Boundary terms in a cluster bound for the ionic Hubbard model on the square lattice at n = 1

Spin-½ electrons move on an infinite two-dimensional lattice with sites A and B in each cell. Each cell's bonds, with the far end's cell offset in brackets, are A–B, B–A(1,0), B–A(0,1), B–A(1,1). Each site has four bonds.

  H = −Σ_bonds t T_ij + Σ_sites [(U/2) q_i² + ε q_i],

with T_ij = Σ_σ (c†_iσ c_jσ + h.c.) and q_i = n_i − 1. Here t = 1 and U = 1; ε = 1 on A; ε = −1 on B. There is n = 1 electron per site, and e is the ground-state energy per site.

Take the cluster A00 B00 A01 B01 A10 A11, with sites numbered 1 to 6 in that order. Sites are named by position, so B10 is site B of cell (1,0). Which equalities between the means of equivalent operators raise its lower bound on e most, starting from equal weights?

Bounds are rounded outwards (lower ones down, upper ones up). Gaps and percentages come from the printed numbers.

Averaging a ground state over the lattice's symmetries keeps its energy and gives equivalent terms equal means. So if a cluster operator h has the same total coefficient, for each type of term, as one cell of H − μ Σ q_i, then 2e = ⟨h⟩, which is at least the lowest level λ of h over all sectors of particle number and Sᶻ. Each bound has its own best μ, and a cluster's means refer to a mixture of the lowest states of h with the right density. The cluster has the bonds 12 23 25 26 34 46. Equal weights give
  h = −(2/3)(T_12 + T_23 + T_25 + T_26 + T_34 + T_46) + 0.125(q_1² + q_3² + q_5² + q_6²) + 0.25(q_2² + q_4²) + 0.25(q_1 + q_3 + q_5 + q_6) − 0.5(q_2 + q_4) − μ[0.25(q_1 + q_3 + q_5 + q_6) + 0.5(q_2 + q_4)],
and e ≥ −2.0913 at μ ≈ 0.66. The largest sector has 400 states. Some of the means that should agree are (uncertified)
  q_1² 0.378, q_3² 0.633;
  q_1 −0.235, q_3 −0.549;
  q_2² 0.534, q_4² 0.577;
  q_2 0.335, q_4 0.450;
  T_12 1.134, T_23 0.665, T_34 1.148.

Upper bounds come from trial states. Uncorrelated sites, filled at random so as to minimize just the on-site terms, have energy −0.5. A Hartree–Fock state with no appreciable local spins and about equal densities on equivalent sites gives e ≤ −1.6944. Separate strips holding 7/8 of the bonds, in matrix-product states of bond dimension 50, give e ≤ −1.5518. A gap is the distance from a lower bound to −1.6944, relative to the energy −0.5 + 1.6944 = 1.1944 gained over the uncorrelated sites.

If operators F and G are equivalent in the lattice, a multiple of F − G may be added to h, and the best one forces ⟨F⟩ = ⟨G⟩. Below, operators are averaged over the permutations generated by (1 5)(3 6). We write S_i for the spin at i, X_ij = Σ_σ (c†_iσ c_jσ + h.c.)(n_i,−σ − ½) and Y_ij = Σ_σ (c†_iσ c_jσ + h.c.)(n_i,−σ − n_j,−σ)². For the five types of operator whose means disagree most, among simple ones on up to three orbitals, imposing just the most violated relation gives
  T_36 − T_15, with mean 0.940: e ≥ −2.0892;
  q_1 T_25 − q_3 T_46, with mean 0.640: e ≥ −2.0896;
  q_2² T_36 − q_2² T_15, with mean 0.579: e ≥ −2.0889;
  q_3² T_46 − q_1² T_25, with mean 0.548: e ≥ −2.0895;
  q_2 T_36 − q_2 T_15, with mean 0.512: e ≥ −2.0877.
Each step below makes such trials and keeps the best, reoptimizing all coefficients. An arrow is a translation, and ~ another symmetry.
step | F | G | their sites | ⟨F⟩, ⟨G⟩ before | both after | lower bound | its rise as a share of the starting gap
1 | q_2 T_36 | q_2 T_15 | B00 A01 A11 ~ B00 A00 A10 | 0.050, −0.462 | −0.209 | −2.0877 | 0.9%
2 | Y_12 | Y_23 | A00 B00 ~ B00 A01 | 0.883, 0.386 | 0.631 | −2.0312 | 14%
3 | q_3 | q_1 | A01 → A00 | −0.282, −0.596 | −0.432 | −2.0197 | 2.9%
4 | q_4 | q_2 | B01 → B00 | 0.544, 0.320 | 0.420 | −2.0029 | 4.2%
5 | T_34 | T_23 | A01 B01 ~ B00 A01 | 1.067, 0.827 | 0.940 | −1.9728 | 7.6%
6 | T_36 | T_15 | A01 A11 → A00 A10 | 0.091, −0.092 | −0.0004 | −1.9667 | 1.5%
7 | q_1 q_3 | q_3 q_6 | A00 A01 ~ A01 A11 | 0.175, 0.082 | 0.086 | −1.9665 | 0.1%
8 | Y_36 | Y_13 | A01 A11 ~ A00 A01 | 0.070, −0.067 | 0.069 | −1.9663 | 0.1%
9 | X_36 | X_31 | A01 A11 ~ A01 A00 | 0.095, −0.066 | 0.078 | −1.9647 | 0.4%
10 | q_2² T_34 | q_4² T_23 | B00 A01 B01 ~ B01 B00 A01 | 0.505, 0.447 | 0.497 | −1.9620 | 0.7%
11 | S_1·S_5 | S_1·S_3 | A00 A10 ~ A00 A01 | 0.043, −0.054 | 0.016 | −1.9604 | 0.4%
12 | q_3² | q_1² | A01 → A00 | 0.511, 0.479 | 0.499 | −1.9595 | 0.2%

At step 5 the largest mismatch, 0.284 between T_36 and T_13, would have gained 0.0001, against 0.0301 for the one kept. Steps 1, 2, 6, 7, 8, 9, 10 and 11 bring in operators that h did not contain. Rounded to three decimals, the final certificate, at μ = 0.675, adds to h
  −0.017(q_2 T_36 − q_2 T_15) − 0.023(Y_12 − Y_23) + 0.282(q_3 − q_1) + 0.601(q_4 − q_2) + 0.59(T_34 − T_23) + 0.116(T_36 − T_15) + 0.021(q_1 q_3 − q_3 q_6) + 0.061(Y_36 − Y_13) + 0.04(X_36 − X_31) + 0.173(q_2² T_34 − q_4² T_23) + 0.069(S_1·S_5 − S_1·S_3) + 0.095(q_3² − q_1²).
With 0, 1, 2, … electrons the lowest levels are about 2.35, −0.45, −3.01, −3.50, −3.919, −3.920, −3.919, −3.895, −3.80, −3.63, −3.46, −1.93, −0.35. The proved minimum gives e ≥ −3.9199/2 ≥ −1.9600. A separate certificate, not shown, has less rounded coefficients, and its own minimum over all particle numbers gives −1.9595.

Optimizing the weights of H's terms imposes 6 relations and gives −1.9667. Whole families, with P_ij = c†_i↑ c†_i↓ c_j↓ c_j↑ + h.c., S_ij = ½ c†_i σ c_j + h.c. (σ being the Pauli matrices) and R_kij = c†_k↑ c†_k↓ (c_i↓ c_j↑ + c_j↓ c_i↑) + h.c., add to that:
family | more relations | lower bound | share of that gap closed
+ q_k² T_ij | 13 | −1.9610 | 2.1%
+ q_k² S_i·S_j | 13 | −1.9624 | 1.6%
+ T_ij | 2 | −1.9627 | 1.5%
+ S_k·S_ij | 13 | −1.9630 | 1.4%
+ R_kij | 13 | −1.9633 | 1.2%
+ q_k S_i·S_j | 13 | −1.9635 | 1.2%
+ S_i·S_j | 4 | −1.9637 | 1.1%
+ X_ij | 9 | −1.9638 | 1.1%
+ q_k T_ij | 13 | −1.9639 | 1.0%
+ P_ij | 4 | −1.9647 | 0.7%
+ Y_ij | 4 | −1.9649 | 0.7%
+ q_k q_i q_j | 4 | −1.9659 | 0.3%
+ q_i q_j | 4 | −1.9659 | 0.3%
+ q_i q_j² | 9 | −1.9659 | 0.3%
+ q_i² q_j² | 4 | −1.9661 | 0.2%
+ the families on up to two orbitals together | 40 | −1.9540 | 4.7%
+ the families on up to three orbitals together | 122 | −1.9535 | 4.8%
The first eight families' largest mismatches at the optimized weights are q_1² T_36 0.108 against q_3² T_56 0.001; q_1² S_2·S_5 −0.026 against q_3² S_4·S_6 −0.048; T_36 0.067 against T_15 −0.077; S_3·S_56 0.002 against S_1·S_36 −0.072; R_346 0.027 against R_125 −0.019; q_1 S_3·S_6 0.002 against q_1 S_5·S_6 −0.018; S_1·S_2 −0.089 against S_3·S_4 −0.118; X_15 0.121 against X_13 0.023.
The last row took 10 s from a warm start, and the twelve chosen relations reach 96% of its gain over their starting point.

The gap 0.2591 of the best bound splits among the terms of H by the difference of their uncertified means:
term | coefficient per site | mean in the bound | in the best trial state | part of the gap
q_i² on A | 0.25 | 0.5287 | 0.6404 | 0.0279
q_i on A | 0.5 | −0.3683 | −0.5298 | −0.0808
q_i² on B | 0.25 | 0.5426 | 0.6404 | 0.0245
q_i on B | −0.5 | 0.3683 | 0.5298 | −0.0808
T_ij | −2 | 0.9265 | 0.7424 | 0.3682
These approximate parts add up to 0.2590.

Result: −1.9535 ≤ e ≤ −1.6944, a gap of 22%. The lower bound comes from adding the families on up to three orbitals together, by a separate certificate that is not shown.